The critical coupling of a confined well in three dimensions

A particle in three dimensions is kept in r < 1, with ψ = 0 at r = 1. It has H = p² − λv, with ħ = 1 and v = 1/r − r. Enclose the coupling λ₁ above which it has a negative level.

Bounds are rounded outwards (lower ones down, upper ones up), and β is rounded up. Gaps and percentages come from the rounded numbers as printed.

The lowest state f is radial. Here ∇²f = f″ + 2f′/r, with weight r². The wall sets f(1) = 0. Let G invert f ↦ −∇²f; here Grⁿ = (1 − rⁿ⁺²)/((n + 2)(n + 3)). Then 1/λ₁ is the top eigenvalue of the positive Birman–Schwinger operator K = Gv. The trace of K is (Gv)(0) = 1/2 − 1/12 = 5/12, so λ₁ ≥ 12/5 = 2.4.

For f > 0 and g = Kf, −∇²g = vf, so Barta's inequality and the Rayleigh quotient of g give inf f/g ≤ λ₁ ≤ ∫vfg/∫vg². Integrals use ∫rⁿ = 1/(n + 3) with the weight.

With f = 1 − r², vf = 1/r − 2r + r³ and g = (1/30)h, where h = 11 − 15r + 5r³ − r⁵.
  (11 − 4r − 4r² + r³ + r⁴)(f/g − 8/3) = 2/3 + 122r/3 + 32r²/3 − 8r³/3 − 8r⁴/3 = r²(1 − r)(16/3 + 8r/3) + 16r²/3 + 122r/3 + 2/3 ≥ 0
  ∫vfh = 11/2 − 5 − 11/2 + 7 + 11/6 − 26/7 + 7/9 − 1/11 = 1117/1386
  ∫vh² = 121/2 − 110 + 26 + 88 − 125/2 − 132/7 + 205/8 + 22/9 − 13/2 + 11/12 − 1/14 = 2801/504
So λ₁ ≥ 8/3 > 2.66 and λ₁ ≤ 30·(1117/1386)/(2801/504) < 4.36.

By the trace, K's other eigenvalues are at most 5/12 − 30811/134040 ≤ 0.19 = β. This f has ∫vf² = 1/2 − 3/4 + 1/2 − 1/8 = 1/8, and Temple's inequality for K gives λ₁ ≥ (∫vfg − β∫vf²)/(∫vg² − β∫vfg) = (1117/41580 − 0.19·(1/8))/(2801/453600 − 0.19·(1117/41580)) = 77685/26717 > 2.90.

So 2.90 ≤ λ₁ ≤ 4.36, a gap of 34% of λ₁ itself. Numerically (uncertified) λ₁ ≈ 4.253. On the same scale the lower bounds 2.40, 2.66 and 2.90 miss it by 44%, 37% and 32%, and the upper by 2.5%.